Twelve impenetrable particles of unequal masses

Point particles of masses 1, 6, 4, 4, 4, 4, 4, 4, 4, 4, 4 and 4 keep that order in a hard box of length 1. H = −Σ(1/mᵢ)∂ᵢ², and ψ vanishes at every contact, so this is a billiard in a 12-simplex. Bound its ground energy E, in units of π².

Bounds are rounded outwards (lower ones down, upper ones up). Percentages come from the printed bounds.

Equal masses m are free fermions with E = 650/m, and adding mass lowers E, so 325/3 ≤ E ≤ 650.

Let s₀, …, s₁₂ be the gaps. Their product φ is positive, and its local energy Hφ/φ, whose minimum is a lower bound (Barta), is 2/(s₀s₁) + 1/(3s₁s₂) + 1/(2s₂s₃) + 1/(2s₃s₄) + 1/(2s₄s₅) + 1/(2s₅s₆) + 1/(2s₆s₇) + 1/(2s₇s₈) + 1/(2s₈s₉) + 1/(2s₉s₁₀) + 1/(2s₁₀s₁₁) + 1/(2s₁₁s₁₂). Apply AM–GM with the weights (8, 2, 4, 3, 3, 3, 3, 3, 3, 3, 3, 5)/43. The resulting monomial is least at s = (8, 10, 6, 7, 6, 6, 6, 6, 6, 6, 6, 8, 5)/86, so π²E ≥ 8×43³/(5⁵·6⁴⁸·7⁷·8²⁴·10¹⁰·12²⁶·16⁴·20⁵)^(1/43), or E ≥ 117.2.

Dropping the kinetic energy of every (k + 1)-th particle turns it into a wall that may stand anywhere. A block between walls costs e/length², and by Hölder the blocks together cost at least (Σ∛e)³. Unequal blocks are triangles and tetrahedra, certified by finite elements. Their e and all cube roots are rounded down.

k | frozen particles | blocks' masses and e | cost
1 | 1, 3, 5, 7, 9, 11 | (6) 1/6; (4) 1/4; (4) 1/4; (4) 1/4; (4) 1/4; (4) 1/4 | (0.550 + 0.629 + 0.629 + 0.629 + 0.629 + 0.629)³ ≥ 50.44
1 | 2, 4, 6, 8, 10, 12 | (1) 1; (4) 1/4; (4) 1/4; (4) 1/4; (4) 1/4; (4) 1/4 | (1 + 0.629 + 0.629 + 0.629 + 0.629 + 0.629)³ ≥ 71.21
2 | 1, 4, 7, 10 | (6, 4) 1.031; (4, 4) 5/4; (4, 4) 5/4; (4, 4) 5/4 | (1.010 + 1.077 + 1.077 + 1.077)³ ≥ 76.27
2 | 2, 5, 8, 11 | (1) 1; (4, 4) 5/4; (4, 4) 5/4; (4, 4) 5/4; (4) 1/4 | (1 + 1.077 + 1.077 + 1.077 + 0.629)³ ≥ 114.7
2 | 3, 6, 9, 12 | (1, 6) 2.475; (4, 4) 5/4; (4, 4) 5/4; (4, 4) 5/4 | (1.352 + 1.077 + 1.077 + 1.077)³ ≥ 96.26
3 | 1, 5, 9 | (6, 4, 4) 3.062; (4, 4, 4) 7/2; (4, 4, 4) 7/2 | (1.452 + 1.518 + 1.518)³ ≥ 90.39
3 | 2, 6, 10 | (1) 1; (4, 4, 4) 7/2; (4, 4, 4) 7/2; (4, 4) 5/4 | (1 + 1.518 + 1.518 + 1.077)³ ≥ 133.6
3 | 3, 7, 11 | (1, 6) 2.475; (4, 4, 4) 7/2; (4, 4, 4) 7/2; (4) 1/4 | (1.352 + 1.518 + 1.518 + 0.629)³ ≥ 126.2
3 | 4, 8, 12 | (1, 6, 4) 5.857; (4, 4, 4) 7/2; (4, 4, 4) 7/2 | (1.802 + 1.518 + 1.518)³ ≥ 113.2

Each particle moves in k of its k + 1 rows, so E ≥ 50.44 + 71.21 ≥ 121.6, E ≥ (76.27 + 114.7 + 96.26)/2 ≥ 143.6 and E ≥ (90.39 + 133.6 + 126.2 + 113.2)/3 ≥ 154.4. From above, try Πsᵃ, with a power a for each gap.

gap | adjacent Σ1/m | a | Σ(1/m)/(2a − 1) | mean s
s₀ | 1 | 2 | 1/3 | 5/53.5 = 0.093
s₁ | 1 + 1/6 = 7/6 | 2 | 7/18 | 5/53.5 = 0.093
s₂ | 1/6 + 1/4 = 5/12 | 3/2 | 5/24 | 4/53.5 = 0.075
s₃ | 1/4 + 1/4 = 1/2 | 3/2 | 1/4 | 4/53.5 = 0.075
s₄ | 1/4 + 1/4 = 1/2 | 3/2 | 1/4 | 4/53.5 = 0.075
s₅ | 1/4 + 1/4 = 1/2 | 3/2 | 1/4 | 4/53.5 = 0.075
s₆ | 1/4 + 1/4 = 1/2 | 3/2 | 1/4 | 4/53.5 = 0.075
s₇ | 1/4 + 1/4 = 1/2 | 3/2 | 1/4 | 4/53.5 = 0.075
s₈ | 1/4 + 1/4 = 1/2 | 3/2 | 1/4 | 4/53.5 = 0.075
s₉ | 1/4 + 1/4 = 1/2 | 3/2 | 1/4 | 4/53.5 = 0.075
s₁₀ | 1/4 + 1/4 = 1/2 | 3/2 | 1/4 | 4/53.5 = 0.075
s₁₁ | 1/4 + 1/4 = 1/2 | 3/2 | 1/4 | 4/53.5 = 0.075
s₁₂ | 1/4 | 5/4 | 1/6 | 3.5/53.5 = 0.065

With Σ(2a + 1) = 53.5 and the fourth column's sum, Dirichlet's integral gives π²E ≤ 52.5×51.5×(241/72)/4. A polynomial factor improves on it:

degree | terms | E ≤ | excess over 154.4 | time
0 | 1 | 229.3 | 49% | 6 ms
1 | 13 | 228.0 | 48% | 6 ms
2 | 91 | 210.3 | 36% | 20 ms
3 | 455 | 206.3 | 34% | 0.4 s

So 154.4 ≤ E ≤ 206.3, where the lower bound is that of k = 3. The last trial state has the mean gaps (0.094, 0.098, 0.071, 0.075, 0.075, 0.075, 0.075, 0.075, 0.075, 0.075, 0.075, 0.075, 0.060), which as rounded add up to 0.998.